Lehmann's bounds on two ³A₁′ levels of two electrons on six charges 3/4 (centred trigonal bipyramid, R = 2.5 bohr)

Two electrons move in the continuum around fixed point charges: X(2) and X(3) are the poles of a trigonal bipyramid and X(4), X(5) and X(6) its equator, all at a distance R from X(1) at its centre, where R = 2.5. In atomic units Ĥ = h₁ + h₂ + 1/r₁₂, with h = −∇²/2 − (3/4)/r_X(1) − (3/4)/r_X(2) − (3/4)/r_X(3) − (3/4)/r_X(4) − (3/4)/r_X(5) − (3/4)/r_X(6). Energies omit the Coulomb energy among the centres, 5·(9/16)/2.5 + 6·(9/16)/3.536 + 3·(9/16)/4.33 + (9/16)/5 ≈ 2.582. The point group is D3h, with X(1) at (0, 0, 0), X(2) at (0, 0, 2.50) and X(4) at (2.50, 0, 0) and the others placed by symmetry. In the sector ³A₁′ (totally symmetric), the levels are E₀ ≤ E₁ ≤ …, with each multiplet counted once. Enclose the lowest few together.

Energy bounds are rounded outwards (lower ones and ρ down, upper ones up), and certified gaps are rounded up. The height above E₀ and its percentage come from the printed bounds.

The states of h below −0.49 are counted by the eigenvalues above 1 of its Birman–Schwinger kernel. Expanding that in 1224 Sturmians, with a bound on the rest, shows that eigenvalue number 27 is at most 0.96, so there are only 26: 6×a₁′ + 3×a₂″ + 5×e′ + 3×e″ + a₂′. Gaussian orbitals |i⟩ approximate those, and a₂″ + e′ + e″ more allow for correlation. Bounds on their residuals prove h ≥ Σ eᵢ|i⟩⟨i| − 0.49(1 − P), where P projects on all 31. These are the main ones used below, with their radius about the centre of charge, their mean inverse distance from each kind of centre (which shows where they sit) and their e:

orbital | √⟨r²⟩ | ⟨1/r_X(1)⟩ | ⟨1/r_X(2)⟩ | ⟨1/r_X(4)⟩ | e
1a₁′ | 1.79 | 0.87 | 0.41 | 0.40 | −1.7530
1e′ | 2.67 | 0.45 | 0.31 | 0.46 | −1.3047
2a₁′ | 3.04 | 0.41 | 0.56 | 0.31 | −1.1027
3a₁′ | 3.1 | 0.59 | 0.29 | 0.40 | −1.0619
2e′ | 3.3 | 0.36 | 0.27 | 0.35 | −0.8965
4a₁′ | 5.0 | 0.28 | 0.23 | 0.27 | −0.6546
5a₁′ | 5.3 | 0.28 | 0.23 | 0.22 | −0.5980
6a₁′ | 5.7 | 0.23 | 0.22 | 0.21 | −0.5642

Without repulsion a configuration has its bare energy, the sum of its e. A state with an electron outside P is only known to lie above −1.7530 − 0.49 = −2.2430, a ceiling on every bound from these orbitals. Bazley's projection restores part of the repulsion: by Cauchy–Schwarz, 1/r₁₂ is at least the operator that is (Q r₁₂ Q)⁻¹ on a set Q of configurations and 0 elsewhere, so that replacement lowers every level.

Alone in Q, a configuration is lifted by 1/⟨r₁₂⟩, which is less than its true ⟨1/r₁₂⟩, while the others stay at their bare energies. The lowest few are:

sector | configuration | bare | ⟨r₁₂⟩ | bare + 1/⟨r₁₂⟩ | ⟨1/r₁₂⟩
³A₁′ | 1a₁′ 2a₁′ | −1.7530 − 1.1027 = −2.8557 | 3.352 | −2.56 | 0.338
³A₁′ | 1a₁′ 3a₁′ | −1.7530 − 1.0619 = −2.8149 | 3.414 | −2.52 | 0.334
³A₁′ | 1a₁′ 4a₁′ | −1.7530 − 0.6546 = −2.4076 | 4.942 | −2.21 | 0.241
³A₁′ | 1a₁′ 5a₁′ | −1.7530 − 0.5980 = −2.3510 | 5.227 | −2.16 | 0.230
³A₁′ | 1a₁′ 6a₁′ | −1.7530 − 0.5642 = −2.3172 | 5.672 | −2.14 | 0.210
³A₁′ | 1e′ 2e′ | −1.3047 − 0.8965 = −2.2012 | 4.659 | −1.99 | 0.243
³A₁′ | 2a₁′ 3a₁′ | −1.1027 − 1.0619 = −2.1646 | 4.134 | −1.92 | 0.279

That projection supplies a ρ ≤ Eₙ. Take the lowest n Ritz functions ψ of K correlated Gaussians, with upper bounds λ and residuals r = (Ĥ − λ)ψ. If their matrix of (Ĥ − x)(Ĥ − ρ) has k negative eigenvalues, then at least k levels lie between x and ρ, so Eₙ₋ₖ > x. That is Lehmann's bound. Even with half its kinetic energy, h is certified to stay above −2.2. So with T the electrons' kinetic energy and any s > 0, Ĥ + c ≥ (T + s)/2 for c = 4.4 + s/2. Dividing the product by Ĥ + c gives a weighted bound, in which (ρ + c)μ takes the place of ‖r‖² when x is near λ, for a certified μ ≥ 2⟨r|(T + s)⁻¹|r⟩. For comparison, "one by one" estimates the gap from applying that to single functions from the top down, each taking as its ρ the better of the result for the level above and Bazley's bound on it.

³A₁′ has 6·5/2 (a₁′⊗a₁′) + 4·3/2 (a₂″⊗a₂″) + 6·5/2 (e′⊗e′) + 4·3/2 (e″⊗e″) = 42 configurations. With Q made from the lowest orbitals:

orbitals | size of Q | E₀ ≥ | E₁ ≥ | E₂ ≥
5 | 1 | −2.8149 | −2.5574 | −2.4076
8 | 4 | −2.5554 | −2.5215 | −2.4076
13 | 7 | −2.5534 | −2.5178 | −2.4076
18 | 19 | −2.5483 | −2.5145 | −2.3172
26 | 31 | −2.5466 | −2.5132 | ceiling
27 | 34 | −2.5445 | −2.5130 | ceiling
31 | 42 | −2.5443 | −2.5116 | ceiling

Take n = 2, ρ = −2.243, s = 1 and c = 4.9. In brackets is each Ritz value's gap to its weighted lower bound, with both rounded outwards:

K | λ₀ | λ₁ | seconds
4 | −2.491 (0.771) | −2.437 (0.512) | 0.7
8 | −2.518 (0.286) | −2.481 (0.303) | 1.6
16 | −2.530 (0.090) | −2.495 (0.119) | 4.4
32 | −2.533 (0.025) | −2.499 (0.027) | 14
64 | −2.5348 (0.0045) | −2.5008 (0.0048) | 53
128 | −2.5349 (0.0012) | −2.50102 (0.00086) | 190

At K = 128, the certified gaps compare with the estimates from the matrix's diagonal alone:

level | ‖r‖²/(ρ − λ) | unweighted gap | μ(ρ + c)/(ρ − λ) | weighted gap | one by one
E₀ | 0.0234/0.2919 ≈ 0.080 | 0.083 | 0.000112·2.657/0.2919 ≈ 0.0010 | 0.0012 | 0.0081
E₁ | 0.0235/0.25802 ≈ 0.091 | 0.089 | 8.27×10⁻⁵·2.657/0.25802 ≈ 0.00085 | 0.00086 | 0.00085

level | leading configurations (uncertified) | best enclosure | height above E₀
E₀ | 1a₁′ 2a₁′ 97% | [−2.5361, −2.5349] | —
E₁ | 1a₁′ 3a₁′ 96% | [−2.50188, −2.50102] | [0.03302, 0.03508] (±3.0%)